What does it cost to align the spins of Cs¹¹⁺?

Cs¹¹⁺ (ruthenium-like caesium) has 44 electrons and a fixed nucleus, with H = Σᵢ(−½∇ᵢ² − 55/rᵢ) + W (continuum, nonrelativistic, atomic units), where W sums 1/rᵢⱼ over 946 pairs. Bound the lowest energy E(S) at total spin S = 0, 3, 7, 10, 13, 16, 17, 21 and 22, and compare it with the ground state's, E₀.

Bounds, including those on the percentage cost of full polarization, are rounded outwards (lower ones down, upper ones up). Gaps and percentages come from the printed numbers.

The Hartree–Fock determinant [Kr] 4d⁸ ³F gives E₀ ≤ −7518. A multiplet of spin S or more has a component with 22 + S electrons up and 22 − S down, which fill levels separately. Without W, shell n holds n² of each at −1512.5/n²:

S | up, by shell | down, by shell | Σ 1/(2n²) | E(S) ≥
0 | 1 + 4 + 9 + 8 | 1 + 4 + 9 + 8 | 7/2 | −10588
3 | 1 + 4 + 9 + 11 | 1 + 4 + 9 + 5 | 7/2 | −10588
7 | 1 + 4 + 9 + 15 | 1 + 4 + 9 + 1 | 7/2 | −10588
10 | 1 + 4 + 9 + 16 + 2 | 1 + 4 + 7 | 1543/450 | −10373
13 | 1 + 4 + 9 + 16 + 5 | 1 + 4 + 4 | 299/90 | −10050
16 | 1 + 4 + 9 + 16 + 8 | 1 + 4 + 1 | 1447/450 | −9728
17 | 1 + 4 + 9 + 16 + 9 | 1 + 4 | 159/50 | −9620
21 | 1 + 4 + 9 + 16 + 13 | 1 | 69/25 | −8349
22 | 1 + 4 + 9 + 16 + 14 | 0 | 57/25 | −6897

This already excludes S = 22 for the ground state. Smearing the 44 electrons to Gaussians of width s lowers their repulsion, and their difference from a screening charge (charges q shaped like exp(−r²/a²)) has a positive Coulomb energy. Dropping that square gives Onsager's inequality W ≥ Σᵢu(rᵢ) − D, with u(r) = maxₛ[Σq erf(r/√(a² + s²))/r − 1/(√(2π)s)] and D = ΣΣqq′/√(π(a² + a′²)). That leaves independent electrons, whose lowest levels we add up. In −½∇² − 55/r + u with no condition on the spin, (q, a) = (1.7, 0.027), (6.2, 0.079), (16.9, 0.22), (19, 0.62) gives D ≤ 2603.69 and, per electron, the lower bounds 1s² −1283.20, 2s² −205.66, 2p⁶ −195.42, 3s² −49.64, 3p⁶ −45.11, 3d¹⁰ −36.45, 4s² −15.38, 4p⁶ −13.65, 4d⁸ −10.55, so E₀ ≥ −5081.74 − 2603.69 ≥ −7686.

Refitting the screening for each S, and taking a determinant of that spin, brackets each excitation energy:

S | determinant | E(S) ≤ | E(S) ≥ | E(S) − E₀
0 | [Kr] 4d⁸ | −7517 | −7686 | 0 to 169
3 | [Kr] 4d⁶ 4f 5s | −7511 | −7678 | 0 to 175
7 | [Ar] 3d¹⁰ 4s² 4p³ 4d⁵ 4f⁶ | −7490 | −7654 | 0 to 196
10 | [Ar] 3d⁸ 4s 4p³ 4d⁵ 4f⁷ 5s 5p | −7424 | −7582 | 0 to 262
13 | [Ar] 3d⁵ 4s 4p³ 4d⁵ 4f⁷ 5s 5p³ 5d | −7325 | −7474 | 44 to 361
16 | [Ne] 3s² 3p³ 3d⁵ 4s 4p³ 4d⁵ 4f⁷ 5s 5p³ 5d⁴ | −7189 | −7328 | 190 to 497
17 | [Ne] 3s 3p³ 3d⁵ 4s 4p³ 4d⁵ 4f⁷ 5s 5p³ 5d⁵ | −7139 | −7273 | 245 to 547
21 | 1s² 2s 2p³ 3s 3p³ 3d⁵ 4s 4p³ 4d⁵ 4f⁷ 5s 5p³ 5d⁵ 5f⁴ | −6277 | −6377 | 1141 to 1409
22 | 1s 2s 2p³ 3s 3p³ 3d⁵ 4s 4p³ 4d⁵ 4f⁷ 5s 5p³ 5d⁵ 5f⁵ | −4952 | −5032 | 2486 to 2734

Here are the certificates for four of these rows. For S = 10, (q, a) = (1.9, 0.028), (6.8, 0.084), (16.4, 0.24), (18.4, 0.67) and D ≤ 2471.12 (the unrounded sum of self-energies near 51.4, 220, 447, 202 and cross terms near 165, 146, 58.8, 495, 209, 478). For S = 13, (q, a) = (2.1, 0.029), (7.6, 0.09), (15.5, 0.27), (18.2, 0.74) and D ≤ 2314.72 (the unrounded sum of self-energies near 60.7, 256, 355, 179 and cross terms near 190, 135, 58.2, 467, 209, 404). For S = 17, (q, a) = (2.6, 0.033), (9.6, 0.11), (16.8, 0.38), (14.8, 0.98) and D ≤ 2109.70 (the unrounded sum of self-energies near 81.7, 334, 296, 89.2 and cross terms near 245, 129, 44.3, 460, 163, 267). For S = 22, (q, a) = (2.1, 0.046), (6.9, 0.14), (16.4, 0.37), (18.5, 0.96) and D ≤ 1670.93 (the unrounded sum of self-energies near 38.2, 136, 290, 142 and cross terms near 111, 104, 45.6, 323, 148, 333). Lower bounds on the filled levels:

subshell | S = 10 | S = 13 | S = 17 | S = 22
1s | 1↑ 1↓ −1288.25 | 1↑ 1↓ −1294.71 | 1↑ 1↓ −1306.36 | 1↑ −1361.38
2s | 1↑ 1↓ −210.76 | 1↑ 1↓ −217.08 | 1↑ 1↓ −225.65 | 1↑ −252.59
2p | 3↑ 3↓ −200.63 | 3↑ 3↓ −207.07 | 3↑ 3↓ −216.07 | 3↑ −247.20
3s | 1↑ 1↓ −52.84 | 1↑ 1↓ −56.91 | 1↑ −62.52 | 1↑ −72.59
3p | 3↑ 3↓ −48.41 | 3↑ 3↓ −52.64 | 3↑ −58.46 | 3↑ −69.56
3d | 5↑ 3↓ −40.13 | 5↑ −44.82 | 5↑ −51.10 | 5↑ −63.57
4s | 1↑ −16.77 | 1↑ −18.46 | 1↑ −20.88 | 1↑ −24.41
4p | 3↑ −15.02 | 3↑ −16.69 | 3↑ −19.12 | 3↑ −22.86
4d | 5↑ −11.88 | 5↑ −13.54 | 5↑ −15.99 | 5↑ −19.85
4f | 7↑ −7.99 | 7↑ −9.58 | 7↑ −12.13 | 7↑ −15.59
5s | 1↑ −7.38 | 1↑ −7.91 | 1↑ −8.65 | 1↑ −9.70
5p | 1↑ −6.71 | 3↑ −7.22 | 3↑ −7.92 | 3↑ −8.99
5d | empty | 1↑ −6.03 | 5↑ −6.65 | 5↑ −7.65
5f | empty | empty | empty | 5↑ −5.88

So E(10) ≥ −5110.23 − 2471.12 ≥ −7582, E(13) ≥ −5158.65 − 2314.72 ≥ −7474, E(17) ≥ −5162.60 − 2109.70 ≥ −7273 and E(22) ≥ −3360.38 − 1670.93 ≥ −5032. As −7474 > −7518, every ground state of Cs¹¹⁺ has S ≤ 12. S = 10 is not excluded: its determinant is 94 above the best one, but its gap is 158. Between neighbouring rows the bounds prove E(17) < E(21) and E(21) < E(22).

Each gap, split by evaluating the steps in the determinant, against its exchange energy X (uncertified):

S | gap | smearing loss | dropped square | the rest | X | gap/X
0 | 169 | 73 | 93 | 3 | 178 | 0.95
3 | 167 | 73 | 92 | 2 | 177 | 0.94
7 | 164 | 71 | 91 | 2 | 179 | 0.92
10 | 158 | 68 | 88 | 2 | 176 | 0.90
13 | 149 | 64 | 84 | 1 | 172 | 0.87
16 | 139 | 59 | 78 | 2 | 169 | 0.82
17 | 134 | 57 | 75 | 2 | 169 | 0.79
21 | 100 | 41 | 57 | 2 | 155 | 0.65
22 | 80 | 29 | 49 | 2 | 142 | 0.56

From S = 0 to 22 the antiparallel pairs, which no Fermi hole keeps apart, go from 484 to 0, and the smearing loss from 41% to 20% of X. Full polarization costs between 33.0% and 35.6% of the total binding energy.